Ising model on the breathing kagome lattice, with J₁, J₂, J₃, J₄′, J₅ and h

The infinite breathing kagome lattice has sites (0,0), (2,0), (0,2), repeated with periods (5,0) and (0,5), with metric R² = x² + xy + y². Each site has a spin σ = ±1, and H = Σ J σᵢσⱼ − Σ h σᵢ, counting each pair once, with couplings labelled by symmetry class.

class | R² | example | pairs per site
1 | 4 | (0,0) to (2,0) | 1
2 | 9 | (−3,0) to (0,0) | 1
3 | 19 | (−3,0) to (0,2) | 2
4′ | 25 | (0,2) to (5,2) | 1
5 | 39 | (0,0) to (5,2) | 2

Bound the ground-state energy per site, E₀, for (J₁, J₂, J₃, J₄′, J₅, h) = (20, 17, 2, 14, −20, 7), (3, −1, 1, −1, −1, 1), (−6, −2, 1, 1, 1, 2), (3, 1, −1, 1, 1, 1), (4, −1, 1, 1, 1, 13) and (8, 1, 1, −1, −1, 1).

With spatial averages M = ⟨σ⟩ and C = ⟨σᵢσⱼ⟩, the energy per site is E = J₁C₁ + J₂C₂ + 2J₃C₃ + J₄′C₄′ + 2J₅C₅ − hM. An inequality that holds in every state of a small cluster can be averaged over all the cluster's symmetry images. That makes it a linear constraint on these moments in any configuration, periodic or not. Below, a, b, c, … are the values on a cluster's sites, in order, and brackets give the classes of their pairs. Each step adds a constraint that the last optimum violates, and minimizes E again. The steps were picked from a wider search, with the final certificate known.

For (20, 17, 2, 14, −20, 7), E = −7M + 20C₁ + 17C₂ + 4C₃ + 14C₄′ − 40C₅. Term by term, E ≥ −102 at the moments (M, C₁, C₂, C₃, C₄′, C₅) = (1, −1, −1, −1, −1, 1).
On the pair a (0,2), b (5,2) [in class 4′], L₁ = ⟨(1−a)(1−b)⟩ = 1 − 2M + C₄′ ≥ 0. It was −2 at the last optimum; now linear programming gives E ≥ −95 at (0, −1, −1, −1, −1, 1).
On the triangle a (0,0), b (5,2), c (2,5) [bc in class 2; ab, ac in 5], ⟨(b+c−a)²⟩ = 3 + 2C₂ − 4C₅ ≥ 1, as the sum is odd, so L₂ = 1 + C₂ − 2C₅ ≥ 0. It was −2; now E ≥ −61 at (0, −1, 1, −1, −1, 1).
On (0,0), (2,0), (0,2) [all pairs in class 1], (a+b+c)² ≥ 1 gives L₃ = 1 + 3C₁ ≥ 0. It was −2; now E ≥ −143/3 at (0, −1/3, 1, −1, −1, 1).
On (0,0), (−5,2), (0,2) [ac in 1; ab in 3; bc in 4′], (a+b+c)² ≥ 1 gives L₄ = 1 + C₁ + C₃ + C₄′ ≥ 0. It was −4/3; now E ≥ −127/3 at (0, −1/3, 1, 1/3, −1, 1).
On (0,0), (0,2), (5,2) [ab in 1; bc in 4′; ac in 5], (b+c−a)² ≥ 1 gives L₅ = 1 − C₁ + C₄′ − C₅ ≥ 0. It was −2/3; now E ≥ −115/3 at (0, −1/3, −1/3, 1/3, −1, 1/3).
The certificate is E + 115/3 = (7/2)L₁ + 17L₂ + (22/3)L₃ + 4L₄ + 6L₅ + (1/2)(1 + C₄′), in which no term is negative. From above, a search of periodic cells suggests σ = −1 only at (0,−3), (0,0), (5,0), (0,2), (−3,5), (2,5), with periods (10,0), (0,10) (12-site cell). Per cell 8 of 12, 8 of 12, 8 of 24, 12 of 12 and 8 of 24 pairs are antiparallel, which matches the optimum, so E₀ = −115/3.
Relative to the ordering energy (a uniformly random configuration’s energy minus this one’s), 115/3, the gap went 166%, 148%, 59%, 24%, 10%, 0, and dropping one constraint reopens it to 18% (L₁), 88% (L₂), 38% (L₃), 14% (L₄) or 10% (L₅). For general couplings the multipliers are h/2 on L₁, J₂ on L₂, (J₁ − 2J₂ − 2J₃ − 2J₅)/3 on L₃, 2J₃ on L₄, −2J₂ − 2J₅ on L₅ and (4J₂ − 4J₃ + 2J₄′ + 4J₅ − h)/2 on (1 + C₄′). Varying J₄′ alone, the proof holds for J₄′ ≥ 27/2. Below 27/2 the structure is beaten by σ = −1 only where x − y ≡ 0 mod 3 (9-site cell), with moments (1/3, −1/3, 1, −1/3, −1/3, 1).

For (3, −1, 1, −1, −1, 1), E = −M + 3C₁ − C₂ + 2C₃ − C₄′ − 2C₅. With L₁ to L₅, E ≥ −8 at (1, −1/3, 1, −1, 1, 1).
On (0,0), (2,0) [in class 1], L₆ = ⟨(1−a)(1−b)⟩ = 1 − 2M + C₁ ≥ 0. It was −4/3; now E ≥ −22/3 at (1/3, −1/3, 1, −1, 1, 1).
On (2,0), (5,0), (0,5) [ab in 2; ac in 3; bc in 4′], (a−b+c)² ≥ 1 gives L₇ = 1 − C₂ + C₃ − C₄′ ≥ 0. It was −2; now E ≥ −14/3 at (1/3, −1/3, 1, −1/3, −1/3, 1).
The certificate is E + 14/3 = (1/2)L₁ + (3/4)L₂ + (11/12)L₃ + (1/4)L₄ + (7/4)L₇ + (1/2)(1 − C₅). Take σ = −1 only where x − y ≡ 0 mod 3 (9-site cell). Per cell 6 of 9, 0 of 9, 12 of 18, 6 of 9 and 0 of 18 pairs are antiparallel, which matches the optimum, so E₀ = −14/3.
Relative to the ordering energy, 14/3, the gap went 71%, 57%, 0, and dropping one constraint reopens it to 14% (L₂), 29% (L₃), 2.4% (L₄) or 57% (L₇). Dropping just L₁ costs nothing. The simpler choice of σ = −1 only where y ≡ 2 mod 5 (3-site cell) has moments (1/3, −1/3, −1/3, −1/3, 1, −1/3), so the certificate's nonzero terms are L₁ = 4/3, L₂ = 4/3, L₄ = 4/3 and 1 − C₅ = 4/3, and it lies (1/2)·(4/3) + (3/4)·(4/3) + (1/4)·(4/3) + (1/2)·(4/3) = 8/3 above the lower bound.

For (−6, −2, 1, 1, 1, 2), E = −2M − 6C₁ − 2C₂ + 2C₃ + C₄′ + 2C₅. With L₁ to L₇, E ≥ −13 at (0, 1, 1, −1, −1, −1).
On (−3,0), (0,0), (0,2) [bc in 1; ab in 2; ac in 3], (a−b+c)² ≥ 1 gives L₈ = 1 − C₁ − C₂ + C₃ ≥ 0. It was −2; now E ≥ −9 at (1, 1, 1, 1, 1, −1).
On (0,0), (5,2) [in class 5], L₉ = ⟨(1−a)(1−b)⟩ = 1 − 2M + C₅ ≥ 0. It was −2, but (0, 1, 1, 1, −1, −1) still reaches −9.
On the sites of L₄, (b+c−a)² ≥ 1 gives L₁₀ = 1 − C₁ − C₃ + C₄′ ≥ 0. It was −2, but (0, 1, −1, −1, −1, −1) still reaches −9.
On the sites of L₇, (a+b+c)² ≥ 1 gives L₁₁ = 1 + C₂ + C₃ + C₄′ ≥ 0. It was −2; now E ≥ −25/3 at (0, 1, −1/3, −1/3, −1/3, −1).
On the sites of L₅, (a−b+c)² ≥ 1 gives L₁₂ = 1 − C₁ − C₄′ + C₅ ≥ 0. It was −2/3; now E ≥ −23/3 at (1/3, 1, −1/3, −1/3, −1/3, −1/3).
The certificate is E + 23/3 = (8/3)L₈ + L₉ + (4/3)L₁₀ + (2/3)L₁₁ + L₁₂ + (1 − C₁). Take σ = −1 only where x − y ≡ 0, 2, 13 mod 15 (9-site cell). Per cell 0 of 9, 6 of 9, 12 of 18, 6 of 9 and 12 of 18 pairs are antiparallel, which matches the optimum, so E₀ = −23/3.
Relative to the ordering energy, 23/3, the gap went 70%, 17%, 17%, 17%, 8.7%, 0, and dropping one constraint reopens it to 70% (L₈), 17% (L₁₀), 17% (L₁₁) or 8.7% (L₁₂). Dropping just L₉ costs nothing. For general couplings the multipliers are (4J₃ + 2J₄′ + 4J₅ − 4J₂ − h)/6 on L₈, h/2 on L₉, (2J₄′ + 4J₅ − J₂ − 2J₃ − h)/3 on L₁₀, (2J₂ + 4J₃ + 2J₄′ + 4J₅ − h)/6 on L₁₁, (4J₅ − h)/2 on L₁₂ and J₂ + h − J₁ − J₄′ − 4J₅ on (1 − C₁). Varying h alone, the proof holds for 1 ≤ h ≤ 4.

For (3, 1, −1, 1, 1, 1), E = −M + 3C₁ + C₂ − 2C₃ + C₄′ + 2C₅. With L₁ to L₁₂, E ≥ −19/3 at (0, −1/3, −1, 1, −1/3, −1).
On the sites of L₅, (a+b+c)² ≥ 1 gives L₁₃ = 1 + C₁ + C₄′ + C₅ ≥ 0. It was −2/3; now E ≥ −17/3 at (0, −1/3, −1, 1, 1/3, −1).
On the sites of L₇, (a+b−c)² ≥ 1 gives L₁₄ = 1 + C₂ − C₃ − C₄′ ≥ 0. It was −4/3; now E ≥ −14/3 at (1/3, −1/3, −1/3, 1, −1/3, −1/3).
The certificate is E + 14/3 = (1/4)L₁ + (5/12)L₃ + (1/4)L₉ + (7/4)L₁₃ + L₁₄ + (1 − C₃). Take σ = −1 only where x − y ≡ 0, 7, 8 mod 15 (9-site cell). Per cell 6 of 9, 6 of 9, 0 of 18, 6 of 9 and 12 of 18 pairs are antiparallel, which matches the optimum, so E₀ = −14/3.
Relative to the ordering energy, 14/3, the gap went 36%, 21%, 0, and dropping one constraint reopens it to 7.1% (L₃), 29% (L₁₃) or 21% (L₁₄). Dropping just L₁ or L₉ costs nothing. As M = 1/3 − (1/4)L₁ − (1/12)L₃ − (1/4)L₉ + (1/4)L₁₃, any configuration within ε of E₀ has 1/3 − ε ≤ M ≤ 1/3 + (1/7)ε.

For (4, −1, 1, 1, 1, 13), E = −13M + 4C₁ − C₂ + 2C₃ + C₄′ + 2C₅. With L₁ to L₁₄, E ≥ −17/2 at (1/2, 0, 0, −1, 0, 0).
On (5,0), (0,2), (2,5) [all pairs in class 3], (a+b+c)² ≥ 1 gives L₁₅ = 1 + 3C₃ ≥ 0. It was −2; now E ≥ −25/3 at (1/3, −1/3, 1, −1/3, −1/3, −1/3).
On a (0,0), b (2,0), c (0,2), d (5,2) [ab, ac, bc in 1; bd in 3; cd in 4′; ad in 5], ⟨(a+b+c+d−1)²⟩ = 5 − 8M + 6C₁ + 2C₃ + 2C₄′ + 2C₅ ≥ 1, so L₁₆ = 2 − 4M + 3C₁ + C₃ + C₄′ + C₅ ≥ 0. It was −4/3; now E ≥ −23/3 at (5/9, 1/9, 5/9, −1/3, 1/9, 1/9).
On (−3,0), (0,2) [in class 3], L₁₇ = ⟨(1−a)(1−b)⟩ = 1 − 2M + C₃ ≥ 0. It was −4/9; now E ≥ −15/2 at (1/2, 0, 1, 0, 0, 0).
The certificate is E + 15/2 = (11/8)L₁ + (17/8)L₆ + L₇ + (11/8)L₉ + (5/8)L₁₆ + (3/8)L₁₇. Take σ = −1 only at (0,−3), (−3,0), (0,0), with periods (10,0), (0,10) (12-site cell). Per cell 6 of 12, 0 of 12, 12 of 24, 6 of 12 and 12 of 24 pairs are antiparallel, which matches the optimum, so E₀ = −15/2.
Relative to the ordering energy, 15/2, the gap went 13%, 11%, 2.2%, 0, and dropping one constraint reopens it to 4.0% (L₁), 38% (L₆), 15% (L₉), 11% (L₁₆) or 2.2% (L₁₇). Dropping just L₇ costs nothing. The simpler choice of σ = −1 only where 2x + y ≡ 0 mod 10 (6-site cell) has moments (2/3, 1/3, 1/3, 1/3, 1/3, 1/3), so the certificate's nonzero terms are L₇ = 2/3 and L₁₆ = 4/3, and it lies 2/3 + (5/8)·(4/3) = 3/2 above the lower bound.

For (8, 1, 1, −1, −1, 1), E = −M + 8C₁ + C₂ + 2C₃ − C₄′ − 2C₅. With L₁ to L₁₇, E ≥ −17/3 at (1/3, −1/3, −1/3, −1/3, 1, 1/3).
On the sites of L₅, (a+b−c)² ≥ 1 gives L₁₈ = 1 + C₁ − C₄′ − C₅ ≥ 0. It was −2/3; now E ≥ −47/9 at (1/3, −1/3, −7/9, −1/3, 5/9, 1/9).
On (0,−3), (−3,0), (0,0) [all pairs in class 2], (a+b+c)² ≥ 1 gives L₁₉ = 1 + 3C₂ ≥ 0. It was −4/3; now E ≥ −5 at (1/3, −1/3, −1/3, −1/3, 1/3, 1/3).
On a (−3,0), b (0,0), c (−5,2), d (0,2) [ac, bd in 1; ab in 2; ad, bc in 3; cd in 4′], ⟨(a+b+c+d−1)²⟩ = 5 − 8M + 4C₁ + 2C₂ + 4C₃ + 2C₄′ ≥ 1, so L₂₀ = 2 − 4M + 2C₁ + C₂ + 2C₃ + C₄′ ≥ 0. It was −2/3; now E ≥ −29/6 at (1/6, −1/3, −1/3, −1/3, 1/3, 1/3).
On a (2,0), b (5,0), c (0,2), d (5,2), e (0,5), f (2,5) [ac, bd, ef in 1; ab, ce, df in 2; ad, ae, bc, bf, cf, de in 3; af, be, cd in 4′], ⟨(a+b+c+d+e+f−1)²⟩ = 7 − 12M + 6C₁ + 6C₂ + 12C₃ + 6C₄′ ≥ 1, so L₂₁ = 1 − 2M + C₁ + C₂ + 2C₃ + C₄′ ≥ 0. It was −1/3; now E ≥ −14/3 at (0, −1/3, −1/3, −1/3, 1/3, 1/3).
On a (0,−3), b (−5,0), c (−3,0), d (0,0), e (2,0), f (−5,2), g (0,2), add these lines, whose means follow the arrows:
  bc + bf + cf + de + dg + eg → 6C₁
  ac + ad + cd → 3C₂
  ab + ae → 2C₃
  −fg → −C₄′
  −(bg + ef) → −2C₅
Over 2⁷ states the least sum is −4, so L₂₂ = 4 + 6C₁ + 3C₂ + 2C₃ − C₄′ − 2C₅ ≥ 0. It was −2/3; now E ≥ −23/5 at (1/15, −1/3, −1/15, −1/3, 1/5, 7/15).
The certificate is E + 23/5 = (1/5)L₂ + (11/6)L₃ + (4/15)L₁₅ + (7/5)L₁₈ + (1/2)L₂₁ + (1/10)L₂₂. Take σ = −1 only where x − y ≡ 0, 3, 8, 12, 13, 17, 22 mod 25 (15-site cell). Per cell 10 of 15, 8 of 15, 20 of 30, 6 of 15 and 8 of 30 pairs are antiparallel, which matches the optimum, so E₀ = −23/5.
Relative to the ordering energy, 23/5, the gap went 23%, 14%, 8.7%, 5.1%, 1.4%, 0, and dropping one constraint reopens it to 3.9% (L₂), 55% (L₃), 6.6% (L₁₅), 14% (L₁₈), 2.9% (L₂₁) or 1.4% (L₂₂). As C₂ = −1/15 − (1/5)L₂ − (2/3)L₃ − (4/15)L₁₅ − (2/5)L₁₈ + (2/5)L₂₂, any configuration within ε of E₀ has −1/15 − ε ≤ C₂ ≤ −1/15 + 4ε.

The searches whose results were kept took 0.7 s.